Randomly cut springs in a harmonic checkerboard lattice: the zero-point energy

Atoms of mass 1 on the infinite checkerboard lattice (a square lattice with both diagonals in every second square) have one displacement x each. A site has 4 square bonds and 2 diagonal bonds. A bond costs ½K(x_i − x_j)², with K = 1 (square) and 1 (diagonal). Independently, with probability 2/3, each bond is removed.
Bound the quantum ground-state energy per atom, e, with ħ = 1.

Bounds and ranges, including those in percent, are rounded outwards (lower ends down, upper ends up). Gaps and other percentages come from the printed bounds.

Let ξ = 1 or 0 be the factor on a bond's stiffness, so that ξ_k = ⟨ξᵏ⟩ = 1/3 for every k ≥ 1. With D the force-constant matrix in mass-weighted coordinates, e = ½ tr √D per atom. This is 1.18614 to 1.18616 if every ξ = 1, and 0 if every ξ = 0. It is jointly concave in the ξ's and, as a trace norm, jointly convex in their square roots. By Jensen's inequality, the uniform crystal with ξ = 1/3 gives e ≤ 0.685, and that with ξ = 1/9 = ⟨√ξ⟩² gives e ≥ 0.395. The latter is also the energy of two pure domains, up to rounding.

At most μ₀ = 1 mode per atom can have ω > 0. The moments μ_k = tr Dᵏ per atom are sums over closed walks on the springs. Staying on one has the weight K(1/m_i + 1/m_j), and stepping to another at the same atom ±K/m. Using one bond j times brings a factor ξ_j:
μ₁ = 6ξ₁ = 2
μ₂ = 12ξ₂ + 30ξ₁² = 22/3
μ₃ = 24ξ₃ + 180ξ₁ξ₂ + 108ξ₁³ = 32
μ₄ = 48ξ₄ + 480ξ₁ξ₃ + 270ξ₂² + 1404ξ₁²ξ₂ + 184ξ₁⁴ = 12442/81
μ₅ = 96ξ₅ + 1200ξ₁ξ₄ + 1500ξ₂ξ₃ + 4860ξ₁²ξ₃ + 5400ξ₁ξ₂² + 6160ξ₁³ξ₂ − 680ξ₁⁵ = 190816/243

Now 2e sums ω over the modes, and μ_k sums ω²ᵏ. By Hölder's inequality, e ≤ ½√(μ₀μ₁) ≤ 0.7072 and e ≥ ½√(μ₁³/μ₂) ≥ 0.5222. Polynomials that are nonnegative for ω ≥ 0 and have no odd power beyond ω, summed over the modes, do better:
(ω − 1)²(ω − 2)²(ω² + 6ω + 11) = ω⁶ − 12ω⁴ + 75ω² − 108ω + 44 ≥ 0, so 216e ≤ 44μ₀ + 75μ₁ − 12μ₂ + μ₃, or e ≤ 0.6389.
ω(ω − 1.5)²(ω − 2.5)²(316ω³ + 2528ω² + 7201ω + 7680) = 316ω⁸ − 5597ω⁶ + 36387.25ω⁴ − 129135.9375ω² + 108000ω ≥ 0, so 216000e ≥ 129135.9375μ₁ − 36387.25μ₂ + 5597μ₃ − 316μ₄, or e ≥ 0.5648.

Such polynomials with n double roots need the moments up to μ_2n, and the best roots are Gauss nodes. The moments are exact, from an expansion in the fluctuations of ξ with the listed number of terms.
n | μ_2n/μ_(2n−1) | terms | e ≥ | e ≤ | gap/upper bound | seconds from n − 1 to n
2 | 4.80 | 212 | 0.568 | 0.636 | 11% | 0.003
3 | 5.35 | 2218 | 0.582 | 0.620 | 6.1% | 0.01
4 | 5.71 | 22095 | 0.5881 | 0.6126 | 4.0% | 0.09
5 | 5.98 | 213775 | 0.5908 | 0.6085 | 2.9% | 1
6 | 6.18 | 2036470 | 0.5924 | 0.6059 | 2.2% | 14
In all, 0.5924 ≤ e ≤ 0.6059.

The random mixture lies 49.8% to 53.3% above two pure domains. At other probabilities, with n = 5:
probability | μ₁ | μ₂ | e ≥ | e ≤ | excess over domains
0.1 | 5.4 | 35.1 | 1.11796 | 1.11961 | 4.7% to 4.9%
0.25 | 4.5 | 25.875 | 1.00839 | 1.01073 | 13.3% to 13.7%
0.5 | 3 | 13.5 | 0.7877 | 0.7950 | 32.8% to 34.1%
0.75 | 1.5 | 4.875 | 0.4686 | 0.4771 | 58.0% to 60.9%
0.9 | 0.6 | 1.5 | 0.20382 | 0.20437 | 71.8% to 72.3%